Borromean windows of ABCD and its parts, in two-Yukawa wells

Particles move in the three-dimensional continuum at zero total momentum, with H = Σkᵢpᵢ² + gΣxᵢⱼ v(rᵢⱼ), p = −i∇ and v(r) = exp(−2r)/r − exp(−r)/r. Here k = ħ²/2m is 1/5 for A, 1 for B, 1/5 for C and 1/4 for D, and x is 1 for AB, 0.28 for AC, 0.26 for AD, 0.8 for BC, 1 for BD and 0.19 for CD. For ABC, ABD, ACD, BCD and ABCD, numbered as written, bound the critical g above which H has negative spectrum. Which can be bound while none of their parts is?

Bounds are rounded outwards (lower ones down, upper ones up), which can only narrow a proved window. The table's ratios come from the printed bounds, and are also rounded outwards.

Counting nodes at zero energy shows that p² + gv first binds at g₀ ∈ [2.9232, 2.9233]. So a pair binds at g₀(kᵢ + kⱼ)/x, which is in [3.507, 3.508] for AB, [4.176, 4.177] for AC, [5.059, 5.060] for AD, [4.384, 4.385] for BC, [3.654, 3.655] for BD and [6.923, 6.924] for CD.
If the kinetic energy T is at least Σaᵢⱼpᵢⱼ², with each pᵢⱼ conjugate to rᵢⱼ, then H ≥ 0 for g ≤ g₀ min(a/x). The naive shares (kᵢ + kⱼ)/(number of bodies − 1) drop each pair's overall motion, and Hall and Post's (kᵢ + kⱼ)(mᵢ + mⱼ)/Σm do not. Better still, take a simplex with squared edges Dᵢⱼ, put (Dⱼₗ − Dᵢₗ)/2Dᵢⱼ of each spectator's pₗ into pᵢⱼ, match T whenever pᵢ = −pⱼ and the rest vanish, and tune D until a is nearly proportional to x. Shares and their equations are exact rationals, used unrounded, and decimals of a/x are rounded down. In the other direction, a trial state has negative energy above g = ⟨T⟩/⟨−Σxv⟩.

ABC. For AB, AC and BC, the naive a/x = (3/5, 5/7, 3/4) gives 1.753, and Hall and Post's (0.6545, 1.298, 9/11) gives 1.913. Edges D₁₂ = 46, D₁₃ = 31 and D₂₃ = 50 give p₁₂ = (p₁ − p₂)/2 + (19/92)p₃, p₁₃ = (p₁ − p₃)/2 + (2/31)p₂ and p₂₃ = (p₂ − p₃)/2 − (3/20)p₁. Matching needs
a₁₂ + 0.1896 a₁₃ + 0.4225 a₂₃ ≈ 1.2
0.0861 a₁₂ + a₁₃ + 0.1225 a₂₃ ≈ 0.4
0.4992 a₁₂ + 0.3187 a₁₃ + a₂₃ ≈ 1.2
so T ≈ 0.8614 p₁₂² + 0.2409 p₁₃² + 0.6932 p₂₃². Now a/x ≥ (0.8614, 0.8603, 0.8665), and nothing binds up to 2.514. A Gaussian with ⟨r²⟩ ≈ (8.55, 6.05, 9.34) has ⟨T⟩ ≤ 0.4837 and ⟨Σxv⟩ ≤ −0.1254, so its energy is negative from g = 3.858.

ABD. For AB, AD and BD, the naive a/x = (3/5, 0.8653, 5/8) gives 1.753, and Hall and Post's (18/25, 1.557, 5/8) gives 1.827. Edges D₁₂ = 38, D₁₃ = 29 and D₂₃ = 40 give p₁₂ = (p₁ − p₂)/2 + (11/76)p₃, p₁₃ = (p₁ − p₃)/2 + (1/29)p₂ and p₂₃ = (p₂ − p₃)/2 − (9/80)p₁. Matching needs
a₁₂ + 0.2167 a₁₃ + 0.3752 a₂₃ ≈ 1.2
0.1262 a₁₂ + a₁₃ + 0.1502 a₂₃ ≈ 0.45
0.4157 a₁₂ + 0.2857 a₁₃ + a₂₃ ≈ 1.25
so T ≈ 0.8378 p₁₂² + 0.2182 p₁₃² + 0.8394 p₂₃². Now a/x ≥ (0.8378, 0.8393, 0.8393), and nothing binds up to 2.449. A Gaussian with ⟨r²⟩ ≈ (8.39, 6.54, 8.81) has ⟨T⟩ ≤ 0.5141 and ⟨Σxv⟩ ≤ −0.1374, so its energy is negative from g = 3.742.

ACD. For AC, AD and CD, the naive a/x = (5/7, 0.8653, 45/38) gives 2.088, and Hall and Post's (50/49, 1.112, 1.522) gives 2.982. Edges D₁₂ = 29, D₁₃ = 37 and D₂₃ = 40 give p₁₂ = (p₁ − p₂)/2 + (3/58)p₃, p₁₃ = (p₁ − p₃)/2 + (11/74)p₂ and p₂₃ = (p₂ − p₃)/2 + (1/10)p₁. Matching needs
a₁₂ + 0.1234 a₁₃ + (4/25) a₂₃ ≈ 0.4
0.2010 a₁₂ + a₁₃ + (9/25) a₂₃ ≈ 0.45
0.3044 a₁₂ + 0.4207 a₁₃ + a₂₃ ≈ 0.45
so T ≈ 0.3268 p₁₂² + 0.3042 p₁₃² + 0.2225 p₂₃². Now a/x ≥ (1.167, 1.170, 1.171), and nothing binds up to 3.411. A Gaussian with ⟨r²⟩ ≈ (7.27, 8.83, 9.60) has ⟨T⟩ ≤ 0.2309 and ⟨Σxv⟩ ≤ −0.04426, so its energy is negative from g = 5.217.

BCD. For BC, BD and CD, the naive a/x = (3/4, 5/8, 45/38) gives 1.827, and Hall and Post's (9/10, 5/8, 81/38) gives 1.827. Edges D₁₂ = 38, D₁₃ = 35 and D₂₃ = 29 give p₁₂ = (p₁ − p₂)/2 − (3/38)p₃, p₁₃ = (p₁ − p₃)/2 − (9/70)p₂ and p₂₃ = (p₂ − p₃)/2 − (3/58)p₁. Matching needs
a₁₂ + 0.3951 a₁₃ + 0.3044 a₂₃ ≈ 1.2
0.3352 a₁₂ + a₁₃ + 0.2010 a₂₃ ≈ 1.25
0.1773 a₁₂ + 0.1380 a₁₃ + a₂₃ ≈ 0.45
so T ≈ 0.7667 p₁₂² + 0.9564 p₁₃² + 0.1821 p₂₃². Now a/x ≥ (0.9583, 0.9564, 0.9585), and nothing binds up to 2.795. A Gaussian with ⟨r²⟩ ≈ (8.84, 8.19, 6.85) has ⟨T⟩ ≤ 0.5177 and ⟨Σxv⟩ ≤ −0.1213, so its energy is negative from g = 4.268.

ABCD. For AB, AC, AD, BC, BD and CD, the naive a/x = (2/5, 10/21, 15/26, 1/2, 5/12, 15/19) gives 1.169, and Hall and Post's (12/25, 20/21, 27/26, 3/5, 5/12, 27/19) gives 1.218. Edges D₁₂ = 128, D₁₃ = 95, D₁₄ = 102, D₂₃ = 141, D₂₄ = 140 and D₃₄ = 113 give p₁₂ = (p₁ − p₂)/2 + (23/128)p₃ + (19/128)p₄, p₁₃ = (p₁ − p₃)/2 + (13/190)p₂ + (11/190)p₄, p₁₄ = (p₁ − p₄)/2 + (1/17)p₂ + (3/34)p₃, p₂₃ = (p₂ − p₃)/2 − (11/94)p₁ − (9/94)p₄, p₂₄ = (p₂ − p₄)/2 − (13/140)p₁ − (1/10)p₃ and p₃₄ = (p₃ − p₄)/2 + (7/226)p₁ − (1/226)p₂. Matching needs
a₁₂ + 0.1863 a₁₃ + 0.1946 a₁₄ + 0.3807 a₂₃ + 0.3515 a₂₄ + 0.0013 a₃₄ ≈ 1.2
0.1026 a₁₂ + a₁₃ + 0.1696 a₁₄ + 0.1467 a₂₃ + (5.1×10⁻⁵) a₂₄ + 0.2200 a₃₄ ≈ 0.4
0.1236 a₁₂ + 0.1955 a₁₃ + a₁₄ + 0.00045 a₂₃ + 0.1658 a₂₄ + 0.2819 a₃₄ ≈ 0.45
0.4620 a₁₂ + 0.3231 a₁₃ + 0.00087 a₁₄ + a₂₃ + (9/25) a₂₄ + 0.2544 a₃₄ ≈ 1.2
0.4205 a₁₂ + 0.00011 a₁₃ + 0.3123 a₁₄ + 0.3549 a₂₃ + a₂₄ + 0.2456 a₃₄ ≈ 1.25
0.00098 a₁₂ + 0.3112 a₁₃ + 0.3460 a₁₄ + 0.1634 a₂₃ + (4/25) a₂₄ + a₃₄ ≈ 0.45
so T ≈ 0.6826 p₁₂² + 0.1913 p₁₃² + 0.1782 p₁₄² + 0.5440 p₂₃² + 0.6823 p₂₄² + 0.1301 p₃₄². Now a/x ≥ (0.6825, 0.6832, 0.6854, 0.6799, 0.6823, 0.6844), and nothing binds up to 1.987. A Gaussian with ⟨r²⟩ ≈ (8.37, 6.40, 6.80, 9.19, 9.07, 7.49) has ⟨T⟩ ≤ 0.6515 and ⟨Σxv⟩ ≤ −0.2139, so its energy is negative from g = 3.046.

Sums of correlated Gaussians (their number and time in brackets) give upper bounds. The last column is the critical g relative to the g at which one of the cluster's pairs first binds, so it is at most 1.
cluster | critical g ≥ | ≤, small basis | ≤, large basis | ratio
ABC | 2.514 | 3.078 (8, 0.2 s) | 3.031 (32, 1.5 s) | [0.716, 0.865]
ABD | 2.449 | 2.993 (8, 0.2 s) | 2.947 (32, 1.2 s) | [0.698, 0.841]
ACD | 3.411 | 4.133 (8, 0.2 s) | 4.049 (32, 1.4 s) | [0.816, 0.970]
BCD | 2.795 | 3.390 (8, 0.2 s) | 3.343 (32, 1.3 s) | [0.764, 0.915]
ABCD | 1.987 | 2.595 (10, 0.3 s) | 2.551 (48, 5.2 s) | [0.566, 0.728]
ABC is bound with no bound part for 3.031 < g ≤ 3.507. ABD is bound with no bound part for 2.947 < g ≤ 3.507. ACD is bound with no bound part for 4.049 < g ≤ 4.176. BCD is bound with no bound part for 3.343 < g ≤ 3.654. ABCD has negative spectrum before any pair does, but ABD is only excluded up to 2.449, so which of them binds first is undecided.